Kambe's coupling scheme for a Heisenberg magnet on a graph of seven sites and 14 bonds

Site i has spin sᵢ and spin vector Sᵢ (ħ = 1). Find the lowest eigenvalue E₀, and the fields h at which the magnetization jumps when −hΣᵢ Sᵢᶻ is added, for
  (a) H = 3S₁·S₂ + 3S₁·S₃ + S₁·S₆ + S₁·S₇ + 3S₂·S₃ + S₂·S₆ + S₂·S₇ + S₃·S₆ + S₃·S₇ + 2S₄·S₅ + S₄·S₆ + S₄·S₇ + S₅·S₆ + S₅·S₇, with all spins 1
  (b) H = 4S₁·S₂ + 2S₁·S₃ + 3S₁·S₆ + 3S₁·S₇ + 2S₂·S₃ + 3S₂·S₆ + 3S₂·S₇ + 3S₃·S₆ + 3S₃·S₇ + 2S₄·S₅ + 3S₄·S₆ + 3S₄·S₇ + 3S₅·S₆ + 3S₅·S₇, with all spins 1/2
  (c) H = S₁·S₂ + S₁·S₃ + 2S₁·S₆ + 2S₁·S₇ + S₂·S₃ + 2S₂·S₆ + 2S₂·S₇ + 2S₃·S₆ + 2S₃·S₇ + 2S₄·S₅ + 2S₄·S₆ + 2S₄·S₇ + 2S₅·S₆ + 2S₅·S₇, with spin 1 on sites 1, 2 and 3; 1/2 on sites 4, 5, 6 and 7
  (d) H = S₁·S₂ + 2S₁·S₃ + 3S₁·S₆ + 3S₁·S₇ + 2S₂·S₃ + 3S₂·S₆ + 3S₂·S₇ + 3S₃·S₆ + 3S₃·S₇ + S₄·S₅ + 3S₄·S₆ + 3S₄·S₇ + 3S₅·S₆ + 3S₅·S₇, with spin 1 on sites 1, 2, 3, 4 and 5; 1/2 on sites 6 and 7

(a) Let A = S₁ + S₂, B = A + S₃, C = S₄ + S₅, D = B + C, F = S₆ + S₇, S = D + F. Then
  H = 3S₁·S₂ + 3A·S₃ + 2S₄·S₅ + D·F = (3/2)B² + C² − (1/2)D² − (1/2)F² + (1/2)S² − 13.
These squares commute, a group of spin p has the square p(p + 1), and only the triangle rule ties their spins. For each spin of each group, keep the least sum of the terms within it, with the spins of its two parts that reach it:
  For A, spin 0 gives 0; 1 gives 0; 2 gives 0
  For B, spin 0 from (1, 1) gives 0; 1 from (0, 1) gives 3; 2 from (1, 1) gives 9; 3 from (2, 1) gives 18
  For C, spin 0 gives 0; 1 gives 2; 2 gives 6
  For D, spin 0 from (0, 0) gives 0; 1 from (0, 1) gives 2 − 1 = 1; 2 from (1, 1) gives 3 + 2 − 3 = 2; 3 from (1, 2) gives 3 + 6 − 6 = 3; 4 from (2, 2) gives 9 + 6 − 10 = 5; 5 from (3, 2) gives 18 + 6 − 15 = 9
  For F, spin 0 gives 0; 1 gives −1; 2 gives −3
  For S, spin 0 from (2, 2) gives 2 − 3 = −1; 1 from (1, 2) gives 1 − 3 + 1 = −1; 2 from (0, 2) gives −3 + 3 = 0; 3 from (1, 2) gives 1 − 3 + 6 = 4; 4 from (2, 2) gives 2 − 3 + 10 = 9; 5 from (3, 2) gives 3 − 3 + 15 = 15; 6 from (4, 2) gives 5 − 3 + 21 = 23; 7 from (5, 2) gives 9 − 3 + 28 = 34

So E₀ = −1 − 13 = −14, at total spin 0 or 1. Minimizing each square separately would give −31, 121% too low. The slopes of the lower convex hull of the last line are the fields: the magnetization jumps to 2 at h = 1, to 3 at h = 4, to 4 at h = 5, to 5 at h = 6, to 6 at h = 8 and to 7 at h = 11.

(b) With the same groups,
  H = 4S₁·S₂ + 2A·S₃ + 2S₄·S₅ + 3D·F = A² + B² + C² − (3/2)D² − (3/2)F² + (3/2)S² − 21/4.
The least partial sums are
  For A, spin 0 gives 0; 1 gives 2
  For B, spin 1/2 from (0, 1/2) gives 3/4; 3/2 from (1, 1/2) gives 2 + 15/4 = 23/4
  For C, spin 0 gives 0; 1 gives 2
  For D, spin 1/2 from (1/2, 0) gives 3/4 − 9/8 = −3/8; 3/2 from (1/2, 1) gives 3/4 + 2 − 45/8 = −23/8; 5/2 from (3/2, 1) gives 23/4 + 2 − 105/8 = −43/8
  For F, spin 0 gives 0; 1 gives −3
  For S, spin 1/2 from (3/2, 1) gives −23/8 − 3 + 9/8 = −19/4; 3/2 from (5/2, 1) gives −43/8 − 3 + 45/8 = −11/4; 5/2 from (5/2, 1) gives −43/8 − 3 + 105/8 = 19/4; 7/2 from (5/2, 1) gives −43/8 − 3 + 189/8 = 61/4

So E₀ = −19/4 − 21/4 = −10, at total spin 1/2. Minimizing each square separately would give −39/2, 95% too low. The magnetization jumps to 3/2 at h = 2, to 5/2 at h = 15/2 and to 7/2 at h = 21/2.

(c) With the same groups,
  H = S₁·S₂ + A·S₃ + 2S₄·S₅ + 2D·F = (1/2)B² + C² − D² − F² + S² − 9/2.
The least partial sums are
  For A, spin 0 gives 0; 1 gives 0; 2 gives 0
  For B, spin 0 from (1, 1) gives 0; 1 from (0, 1) gives 1; 2 from (1, 1) gives 3; 3 from (2, 1) gives 6
  For C, spin 0 gives 0; 1 gives 2
  For D, spin 0 from (0, 0) gives 0; 1 from (1, 0) gives 1 − 2 = −1; 2 from (1, 1) gives 1 + 2 − 6 = −3; 3 from (2, 1) gives 3 + 2 − 12 = −7; 4 from (3, 1) gives 6 + 2 − 20 = −12
  For F, spin 0 gives 0; 1 gives −2
  For S, spin 0 from (1, 1) gives −1 − 2 = −3; 1 from (2, 1) gives −3 − 2 + 2 = −3; 2 from (3, 1) gives −7 − 2 + 6 = −3; 3 from (4, 1) gives −12 − 2 + 12 = −2; 4 from (4, 1) gives −12 − 2 + 20 = 6; 5 from (4, 1) gives −12 − 2 + 30 = 16

So E₀ = −3 − 9/2 = −15/2, at total spin 0, 1 or 2. Minimizing each square separately would give −53/2, 253% too low. The magnetization jumps to 3 at h = 1, to 4 at h = 8 and to 5 at h = 10.

(d) With the same groups,
  H = S₁·S₂ + 2A·S₃ + S₄·S₅ + 3D·F = −(1/2)A² + B² + (1/2)C² − (3/2)D² − (3/2)F² + (3/2)S² − 6.
The least partial sums are
  For A, spin 0 gives 0; 1 gives −1; 2 gives −3
  For B, spin 0 from (1, 1) gives −1; 1 from (2, 1) gives −3 + 2 = −1; 2 from (2, 1) gives −3 + 6 = 3; 3 from (2, 1) gives −3 + 12 = 9
  For C, spin 0 gives 0; 1 gives 1; 2 gives 3
  For D, spin 0 from (0, 0) gives −1; 1 from (1, 0) gives −1 − 3 = −4; 2 from (1, 1) gives −1 + 1 − 9 = −9; 3 from (1, 2) gives −1 + 3 − 18 = −16; 4 from (2, 2) gives 3 + 3 − 30 = −24; 5 from (3, 2) gives 9 + 3 − 45 = −33
  For F, spin 0 gives 0; 1 gives −3
  For S, spin 0 from (1, 1) gives −4 − 3 = −7; 1 from (2, 1) gives −9 − 3 + 3 = −9; 2 from (3, 1) gives −16 − 3 + 9 = −10; 3 from (4, 1) gives −24 − 3 + 18 = −9; 4 from (5, 1) gives −33 − 3 + 30 = −6; 5 from (5, 1) gives −33 − 3 + 45 = 9; 6 from (5, 1) gives −33 − 3 + 63 = 27

So E₀ = −10 − 6 = −16, at total spin 2. Minimizing each square separately would give −57, 256% too low. The magnetization jumps to 3 at h = 1, to 4 at h = 3, to 5 at h = 15 and to 6 at h = 18.